Lower bounds from smaller clusters, for charges (+3, +2, −2, −2) of masses (1, 1, 1, 1) in a plane

Four point charges move in a continuous plane, with H = Σ pᵢ²/2mᵢ + Σᵢ<ⱼ qᵢqⱼ/rᵢⱼ and ħ = 1. Particles 1 to 4 have charges +3, +2, −2, −2 and masses 1, 1, 1, 1. E is the bottom of the spectrum, at zero total momentum, with identical particles symmetric in space. Labels such as 13 name groups of particles. Bound E by splitting H.

Bounds are rounded outwards (lower ones down, upper ones up). Gaps, and percentages of them, come from the printed numbers.

If H is split into pieces, E is at least the sum of their ground energies. An attraction −g/r with kinetic energy νk²/2, where the momentum k is conjugate to the separation, has the ground energy −2g²/ν. An isolated pair has ν = 1/mᵢ + 1/mⱼ:
attracting pairs | g | ν | energy alone
13, 14 | 6 | 2 | −36
23, 24 | 4 | 2 | −16

Drop the repulsions (12, 34) and divide each particle's kinetic energy equally among its attractions. Rounded down, the pairs get ν₁₃ = ν₁₄ = ν₂₃ = ν₂₄ = 1, so E ≥ −2[2 × 36/1 + 2 × 16/1] = −208.00. Better, particle 1 gives 0.5 to 13 and 0.5 to 14; 2 gives 0.5 to 23 and 0.5 to 24; 3 gives 0.7 to 13 and 0.3 to 23; 4 gives 0.7 to 14 and 0.3 to 24. Then ν₁₃ = ν₁₄ = 1.2; ν₂₃ = ν₂₄ = 0.8, and E ≥ −2[2 × 36/1.2 + 2 × 16/0.8] = −200.00.

At zero total momentum p₁ can be eliminated, and any combination Σcₙpₙ with cⱼ − cᵢ = 1 (and c₁ = 0) is conjugate to the separation of i and j. A semidefinite program picks
k₁₃ = 0.534p₂ + p₃ + 0.345p₄, ν₁₃ = 1.628
k₁₄ = 0.534p₂ + 0.345p₃ + p₄, ν₁₄ = 1.628
k₂₃ = −0.652p₂ + 0.348p₃ − 0.141p₄, ν₂₃ = 1.257
k₂₄ = −0.652p₂ − 0.141p₃ + 0.348p₄, ν₂₄ = 1.257
To three decimals, Σνk² is 1.997p₂² + 1.999p₃² + 1.999p₄² + 1.999p₂·p₃ + 1.999p₂·p₄ + 2p₃·p₄, and twice the kinetic energy is 2p₂² + 2p₃² + 2p₄² + 2p₂·p₃ + 2p₂·p₄ + 2p₃·p₄. Unrounded, the latter minus the former is positive semidefinite. So E ≥ −2[2 × 36/1.628 + 2 × 16/1.257] ≥ −139.37.

A triple can also keep part of a repulsion. Each takes a positive part of the kinetic form, which fixes its three ν (rounded here, with their shares of the isolated values; the rest of each is spent in triples that lack that pair). Its energy is at least inf (hφ)/φ for its Hamiltonian h and any φ > 0 (Barta). Here log φ is a polynomial of 255 terms in compactified distances, and Bernstein expansions verify the infimum. With optimized shares:
134: potential −3.84/r₁₃ − 3.84/r₁₄ + 4/r₃₄, with ν₁₃ = 1.247 (62%), ν₁₄ = 1.247 (62%), ν₃₄ = 0.365 (18%). Its pair 13 alone would have −23.65, and the triple is above −27.537.
234: potential −0.04/r₂₃ − 0.04/r₂₄, with ν₂₃ = 0.02610 (1.3%), ν₂₄ = 0.02610 (1.3%), ν₃₄ = 0.00505 (0.25%). Its pair 23 alone would have −0.123, and the triple is above −0.325.
123 (and likewise 124): potential −2.16/r₁₃ − 3.96/r₂₃ + 3/r₁₂, with ν₁₃ = 0.7165 (36%), ν₂₃ = 1.6575 (83%), ν₁₂ = 0.4235 (21%). Its pair 23 alone would have −18.92, and the triple is above −19.686, by a smaller φ of 107 terms.
So E ≥ −27.537 − 0.325 − 2 × 19.686 ≥ −67.24.

From above, 200 correlated Gaussians give E ≤ −58.44, in ball arithmetic. Relative to that energy:
pieces | E ≥ | gap | seconds
pairs, equal shares | −208.00 | 256% | –
pairs, tuned shares | −200.00 | 242% | –
pairs, mixed momenta | −139.37 | 138% | 0.02
triples | −67.24 | 15% | 130
Thus −67.24 ≤ E ≤ −58.44, from the row for triples. Triples close 89% of the gap that pairs leave.

The rest is uncertified. The triples' own trial energies add up to −65.54, so up to about 19% of their gap comes from bounding them, and the rest from the splitting. With the repulsions dropped, the best triples would give about −134. In the Gaussian state the repulsion is 23.2 (12) and 19.9 (34), or 53% of the pairs' gap of 80.93. Each triple's mean in that state exceeds its bound. The last column is the loss, relative to |E|, of the best splitting without that triple and its copies.
triple | mean | excess, over all copies | loss without it
134 | −24.606 | 2.931 | 27%
234 | −0.251 | 0.074 | under 0.5%
123 (×2) | −16.796 | 5.780 | 58%

The relaxations' optimal ⟨1/r⟩, beside the Gaussian state's:
pairs | coupling | pairs' optimum | triples' optimum | Gaussians
12 | +6 | dropped | 3.6 | 3.86
13, 14 | −6 | 14.7 | 9.2 | 9.41
23, 24 | −4 | 12.7 | 7.3 | 5.88
34 | +4 | dropped | 4.0 | 4.98